TM gap above band 2 of a square photonic crystal of square rods, with plane group p4mm

Light in the plane of an infinite crystal obeys −∇²E = (2πν)² εE, for the field perpendicular to the plane, where ν is 1 over the vacuum wavelength. The cell is spanned by perpendicular vectors of length 1. With centres in fractional coordinates, ε = 12 in a square of side 0.26 (parallel to the axes) centred at (0, 0); ε = 12 in a square of side 0.18 (parallel to the axes) centred at (1/2, 1/2); and ε = 1 elsewhere. Bound max ν₂(k) and min ν₃(k) over the Brillouin zone.

Bounds, including that on |k|, are rounded outwards (lower ones down, upper ones up). So are the percentages that bound gap/midgap, which come from the printed bounds on ν.

Wave vectors are listed in the reciprocal basis, so exp(2πi G·r) is periodic for integers G = (h, j), and |G|² = h² + j². The squares fill f = 0.26² ≈ 0.06760 and 0.18² ≈ 0.03240 of the cell. So ε has mean 2.100 and Fourier coefficients 11 × Σ f F S, where F is the product of sin x/x at x = π × side × each Cartesian component of G, and S is the mean of exp(−2πi G·r) over the centres. These are the first few, with each entry calculated from unrounded values:

G | G² | F | S | coefficient
(1, 0) | 1 | 0.892, 0.948 | 1, −1 | 0.326
(1, 1) | 2 | 0.796, 0.898 | 1, 1 | 0.912
(2, 0) | 4 | 0.611, 0.800 | 1, 1 | 0.739
(2, 1) | 5 | 0.545, 0.758 | 1, −1 | 0.135
(2, 2) | 8 | 0.373, 0.640 | 1, 1 | 0.506
(3, 0) | 9 | 0.260, 0.585 | 1, −1 | −0.015
(3, 1) | 10 | 0.232, 0.554 | 1, 1 | 0.370

Write [g] for a function's matrix in the kept plane waves. Ritz's method, with [ε], gives upper bounds. By Cauchy–Schwarz, multiplication by a positive g is at least the operator that is [1/g]⁻¹ on those waves and 0 on the rest. Apply that to g = c − ε, with a constant c > 12. The omitted waves then decouple and see ε = c. So replacing [ε] by c − [1/g]⁻¹ gives lower bounds, so long as each omitted wave has |k + G|² ≥ cν².

For example, at k = (1/2, 0) keep the two waves with |k + G|² = 0.25, the next having 1.25. The better standing wave puts 0.1000 + 0.0296 of its square in the squares, so ν₁² ≤ 0.25/(0.1296×12 + 0.8704×1), or ν₁ ≤ 0.322. For ν = 0.252, c ≈ 19.68, and the replacement's larger eigenvalue is c − 1/(0.1296×0.13021 + 0.8704×0.053533) ≈ 3.925, at most |k|²/ν² ≈ 3.937. So ν₁ ≥ 0.252 there.

Symmetry and time reversal leave 1/8 of the zone, a triangle with corners Γ = (0, 0), X = (1/2, 0) and M = (1/2, 1/2). There |k| ≤ 0.708, so c = (least omitted |G| − 0.708)²/0.76², rounded down, serves up to ν = 0.76. Where a coarse search puts the edges:

waves | next G² | c | ν₂ at Γ | ν₃ at M | time
13 | 5 | 4.04 | ≤ 0.473, no lower bound | ≤ 0.637, no lower bound | 3 ms
45 | 16 | 18.7 | [0.413, 0.439] | [0.570, 0.616] | 8 ms
137 | 45 | 62.3 | [0.4338, 0.4374] | [0.6044, 0.6089] | 30 ms
349 | 113 | 170 | [0.43644, 0.43714] | [0.60737, 0.60828] | 0.2 s

With 349 waves, the symmetry points and corners have:

k | vacuum ν² | ν₂ | ν₃
Γ | 0, 1 (×4) | [0.436, 0.438] | [0.707, 0.710]
X | 1/4 (×2), 5/4 (×4) | [0.348, 0.350] | [0.669, 0.671]
M | 1/2 (×4) | [0.414, 0.416] | [0.607, 0.609]

The quadratic form is convex in k. So on a triangle, the top Ritz value in the centre's two lowest states is greatest at a corner, and bounds ν₂ from above. Five triangles give ν₂ ≤ 0.4468:

corners | its ν there
Γ, (1/4, 0), (1/8, 1/8) | 0.4468, 0.4256, 0.4313
(1/8, 1/8), (1/4, 0), (1/4, 1/4) | 0.4323, 0.4229, 0.4148
(1/4, 0), X, (1/4, 1/4) | 0.4196, 0.3715, 0.4318
(1/4, 1/4), X, (1/2, 1/4) | 0.4434, 0.3589, 0.3851
(1/4, 1/4), (1/2, 1/4), M | 0.4201, 0.3915, 0.4440

For ν₃, take the lower-bound form, replace it by its tangent in k at the centre, and add a large penalty, of rank two, on its own two lowest states there. The least eigenvalue is then at most ν₃², and concave in k, so it's least at a corner. Five triangles give ν₃ ≥ 0.5959:

corners | its ν there
Γ, X, (1/4, 1/4) | 0.6784, 0.6321, 0.6406
(1/4, 1/4), X, (1/2, 1/4) | 0.6272, 0.6575, 0.6353
(1/4, 1/4), (1/2, 1/4), (3/8, 3/8) | 0.6471, 0.6275, 0.6155
(3/8, 3/8), (1/2, 1/4), (1/2, 3/8) | 0.6108, 0.6358, 0.6150
(3/8, 3/8), (1/2, 3/8), M | 0.6164, 0.6138, 0.5959

Now bisect the worst cell repeatedly, each half keeping its parent's bound if that is better.

triangles | max ν₂ ≤ | min ν₃ ≥ | gap/midgap ≥ | time
1 + 1 | 0.5023 | 0.4925 | not proved | 74 ms
5 + 5 | 0.4468 | 0.5959 | 28.5% | 0.5 s
20 + 20 | 0.4372 | 0.6073 | 32.5% | 1.9 s

So 0.4372 < ν < 0.6073 has no TM mode. Conversely ν₂ ≥ 0.43644 at Γ and ν₃ ≤ 0.60828 at M, which encloses both edges and limits the ratio to 32.9%. Before rounding, the cutoff's uncertainty in those two levels makes up nearly all of the enclosures' combined width. Those two Ritz states hold 88% and 44% of their electric energy where ε = 12.

TE modes fill this gap: band 1 runs from 0 at Γ to above 0.582 at M and band 2 runs from below 0.466 at X to above 0.725 at Γ.

With 145 waves and other sizes:

side | max ν₂ | min ν₃
0.23, 0.15 | [0.468, 0.476] | [0.640, 0.647]
0.25, 0.17 | [0.443, 0.450] | [0.615, 0.623]
0.27, 0.19 | [0.421, 0.427] | [0.588, 0.596]
0.29, 0.21 | [0.402, 0.408] | [0.560, 0.568]

Raising ε anywhere lowers every frequency, so 0.476 < ν < 0.56 stays free of TM modes even if each side errs independently by up to 0.03.